The scattering length of the potential e^(−r) + 4r²e^(−4r) in the s wave, bounded by its Born series

In the continuum in three dimensions, H = −∇² + g v(r) (ħ = 1, mass ½), with v(r) = e^(−r) + 4r²e^(−4r). At zero energy and ℓ = 0 the radial function R approaches 1 − a/r. How tightly do N Born terms confine a at g = −1.06 and g = 8, and what changes with v multiplied by e^(−r)?

Bounds are rounded outwards (lower ones down, upper ones up), as is the limit on the eigenvalues x, but coefficients in formulas go to the nearest. Percentages, except shares of μ, come from the printed numbers.

Expand r R = Σ(−g)ⁿfₙ from the free solution f₀ = r. Later orders are bounded and solve −fₙ₊₁″ = v fₙ with fₙ₊₁(0) = 0. Then a = m₀g − m₁g² + m₂g³ − …, with mₙ = fₙ₊₁(∞).

v f₀ = r e^(−r) + 4r³e^(−4r)
f₁ = 67/32 − (2 + r)e^(−r) − (3/32 + 9r/32 + 3r²/8 + r³/4)e^(−4r)
m₀ = 67/32 = 2.09375
v f₁ = 67e^(−r)/32 − (2 + r)e^(−2r) + 67r²e^(−4r)/8 − (3/32 + 9r/32 + 67r²/8 + 17r³/4)e^(−5r) − (3r²/8 + 9r³/8 + 3r⁴/2 + r⁵)e^(−8r)
f₂ = 580135241/409600000 − 67e^(−r)/32 + (3/4 + r/4)e^(−2r) − (201/1024 + 67r/128 + 67r²/128)e^(−4r) + (12129/100000 + 8033r/20000 + 539r²/1000 + 17r³/100)e^(−5r) + (315/131072 + 477r/32768 + 81r²/2048 + 57r³/1024 + 11r⁴/256 + r⁵/64)e^(−8r)
m₁ ≈ 1.416346
m₂ ≈ 1.051180, m₃ ≈ 0.7907789, m₄ ≈ 0.5963002, m₅ ≈ 0.4498497, m₆ ≈ 0.3393959

These are moments of a positive measure μ on the eigenvalues x of the Birman–Schwinger kernel K = √v (−∇²)⁻¹ √v, and a = ∫ g dμ/(1 + gx). Here Tr K = 35/32 = 1.09375 and Tr K² = 6100071/10240000 ≈ 0.59571, which exceeds each x², so 0 < x < 1/1.29. For g > −1.29, Jensen's inequality for dμ shows that (67g/32)/(1 + 0.676464g) is below a for repulsion and above it for attraction. For x dμ it gives a ≤ 67g/32 − 1.41635g²/(1 + 0.742178g). For (1 − 1.29x)dμ, whose mean is (m₁ − 1.29m₂)/(m₀ − 1.29m₁) ≈ 0.226213, it gives a ≥ 0.376546g/(1 + 0.226213g) + 1.71720g/(1 + 100g/129). With m₀m₂ − m₁² ≈ 0.19487, m₀m₃ − m₁m₂ ≈ 0.16686 and m₁m₃ − m₂² ≈ 0.015036, the two-point Gauss rule sharpens the first formula to (67g/32 + 0.376401g²)/(1 + 0.856237g + 0.0771572g²). Decimals are shown rounded, while these formulas, the Born sums and the bounds use unrounded ones. The tables use such rules for N moments, fixing nodes at the ends of the range as needed (Radau, Lobatto), and gaps are relative to a as found by direct integration.

At g = −1.06 the sector has no bound state, since 1.06 < 1.29:
N | Born sum | lower | upper | gap
1 | −2.219 | −12.5 | −2.2 | 103%
2 | −3.811 | −11.2 | −7.8 | 34%
3 | −5.063 | −10.74 | −9.68 | 11%
4 | −6.061 | −10.46 | −10.031 | 4.3%
5 | −6.859 | −10.098 | −10.04494 | 0.53%
6 | −7.497 | −10.0485 | −10.045608 | 0.029%
7 | −8.008 | −10.045677 | −10.04562067 | 0.00056%
Direct integration (uncertified) gives −10.04562098, so the four-term sum misses by 40% and the Gauss rule by 0.15%.

At g = 8 the series diverges, its radius being below m₀/m₁ ≈ 1.478:
N | Born sum | lower | upper | gap
1 | 16.75 | 2.32 | 16.8 | 447%
2 | −73.90 | 2.61 | 4.17 | 48%
3 | 464.3 | 2.97 | 3.69 | 22%
4 | −2775 | 3.193 | 3.52 | 10%
5 | 16760 | 3.202 | 3.250 | 1.5%
6 | −101200 | 3.2362 | 3.2468 | 0.33%
7 | 610600 | 3.23644 | 3.23745 | 0.031%
Direct integration (uncertified) gives 3.23730, so the upper bound has 86% of the slack at N = 4.

With v multiplied by e^(−r):
v f₀ = r e^(−2r) + 4r³e^(−5r)
f₁ = 3509/12500 − (1/4 + r/4)e^(−2r) − (96/3125 + 72r/625 + 24r²/125 + 4r³/25)e^(−5r)
m₀ = 3509/12500 = 0.28072
m₁ ≈ 0.05126572, m₂ ≈ 0.01020891, m₃ ≈ 0.002056968
Now Tr K = 721/2500 = 0.2884 and Tr K² ≈ 0.042483, so 0 < x < 1/4.8. For g > −4.8, 0.0504677g/(1 + 0.0653187g) + 0.230252g/(1 + 5g/24) ≤ a ≤ 3509g/12500 − 0.0512657g²/(1 + 0.199137g). At g = −1.06 that is −0.370717 ≤ a ≤ −0.370577, around the integrated −0.37062828, a gap of 0.038% instead of 11%. The Gauss rule (3509g/12500 + 0.0125916g²)/(1 + 0.227477g + 0.00517544g²) gives a ≤ −0.37062785. Numerically, the largest x is 1/4.951 instead of 1/1.325, and its share of μ 89% instead of 88%.